A one-dimensional complex A₂BC with contact forces

The real line holds two bosons A of mass 3 and charge −1, one particle B of mass 1 and charge 1 and one particle C of mass 1 and charge 4. H = Σpᵢ²/2mᵢ + Σgᵢⱼδ(xᵢ − xⱼ) over six pairs (ħ = 1), with the charges' products g(AA) = 1, g(AB) = −1, g(AC) = −4 and g(BC) = 4. Is A₂BC stable, and where is the bottom E of its spectrum?

Decimal bounds are rounded outwards (lower ones down, upper ones up). Percentages come from the printed bounds.

A pair of reduced mass μ has the cusp exp(−κ|x|), with κ = −μg: κ(AA) = −1 × 3/2 = −3/2, κ(AB) = 1 × 3/4 = 3/4, κ(AC) = 4 × 3/4 = 3 and κ(BC) = −4 × 1/2 = −2. So AB is bound at −½ × 3/4 × 1 = −3/8 and AC is bound at −½ × 3 × 4 = −6.

Hall–Post: the internal kinetic energy is the sum of the pairs' relative ones with weights (mᵢ + mⱼ)/8, and each weight divides that pair's energy. Dropping the AA and BC repulsion leaves E ≥ −2 × (3/8)/(1/2) − 2 × 6/(1/2) = −51/2 = −25.5000.

Barta: E is at least the least Hψ/ψ of any positive ψ. The product ψ of the six cusps cancels every δ, and decays in each gap at the rate a = Σκ of the pairs spanning it. With vᵢ = −∂ᵢ ln ψ/mᵢ, the six orderings up to reflection have
ordering | a | v | Hψ/ψ = −Σ½mv²
AABC | 9/4, 15/2, 4 | −3/4, −7/4, 7/2, 4 | −27/32 − 147/32 − 49/8 − 8 = −313/16
AACB | 9/4, 15/2, −1/2 | −3/4, −7/4, 8, −1/2 | −27/32 − 147/32 − 32 − 1/8 = −601/16
ABAC | 9/4, 1/4, 4 | −3/4, 2, −5/4, 4 | −27/32 − 2 − 75/32 − 8 = −211/16
ABCA | 9/4, 1/4, 9/4 | −3/4, 2, −2, 3/4 | −27/32 − 2 − 2 − 27/32 = −91/16
ACAB | 9/4, 1/4, −1/2 | −3/4, 2, 1/4, −1/2 | −27/32 − 2 − 3/32 − 1/8 = −49/16
BAAC | −1/2, 1/4, 4 | 1/2, −1/4, −5/4, 4 | −1/8 − 3/32 − 75/32 − 8 = −169/16
The least value, in AACB, proves E ≥ −601/16 = −37.5625. The rate between B and A₂C is −1/2, so ψ is not normalizable and is no trial state.

The v need not be a gradient. Squaring ∂ᵢ + mᵢvᵢ proves E ≥ −max Σ½mv² whenever the separation speeds of two neighbours, before and after their exchange, add up to at least −2g: −2 for AA, 2 for AB, 8 for AC and −8 for BC. The optimum rounds to this, with v reversed and negated in mirror images.
ordering | v | Σ½mv²
AABC | −0.75, −0.99, 3.73, 1.48 | 10.36555
AACB | −0.27, −1.27, 4.63, 0 | 13.24715
ABAC | −0.97, 1.47, −0.91, 4.18 | 12.47015
ABCA | −1.84, 2.35, −1.48, 1.54 | 12.49225
ACAB | −2.1, 0, 2.1, 0 | 13.23
BAAC | 0, −0.27, −1.27, 4.63 | 13.24715
In AACB, for instance, AA has 2 × (−1) = −2, AC has 5.9 + 2.1 = 8 with ACAB and CB has −4.63 − 2.25 = −6.88 with AABC. Hence E ≥ −13.24715.

For an upper bound, let the rate in a gap depend freely on the two groups that it separates: a = 3.5 for A–ABC, 0.01 for B–A₂C, 5.2 for C–A₂B, 5.3 for A₂–BC and 3.4 for AB–AC.
ordering | probability, rounded to sum to 1 | v | Σ½mv² | contacts Σga
AABC | 0.0005 | −7/6, −0.6, 0.1, 5.2 | 16.11 | 3.5 − 5.3 + 20.8 = 19
AACB | 0.2765 | −7/6, −0.6, 5.29, 0.01 | 16.57 | 3.5 − 21.2 + 0.04 = −17.66
ABAC | 0.0008 | −7/6, 0.1, −0.6, 5.2 | 16.11 | −3.5 − 3.4 − 20.8 = −27.7
ABCA | 0.0012 | −7/6, 0.1, −0.1, 7/6 | 4.093 | −3.5 + 13.6 − 14 = −3.9
ACAB | 0.4309 | −7/6, 0.1, 1.13, 0.01 | 3.962 | −14 − 13.6 − 0.01 = −27.61
BAAC | 0.2901 | −0.01, −1.13, −0.6, 5.2 | 15.98 | −0.01 + 3.4 − 20.8 = −17.41
The unrounded entries give E ≤ −10.8975, and sums of 3, 8 and 24 such functions, with identical particles told apart and then symmetrized, give −11.2435, −11.4071 and −11.4754 (1.4 s).

Against E ≤ −11.4754, relative gaps are 122% for Hall–Post, 227% for Barta and 15% for the unrounded v, whose bound is −13.2426 (20 ms). Dropping the AA repulsion lowers that to −14.446. Dropping the BC repulsion lowers that to −14.301.

The same bound on the fragments gives thresholds of at least −13.2426 for B + A₂C, −51/8 for AB + AC, at least −6.0001 for A + ABC, at least −0.8188 for C + A₂B and 0 for A₂ + BC. The upper bound is not below the value for B + A₂C, so stability is left open.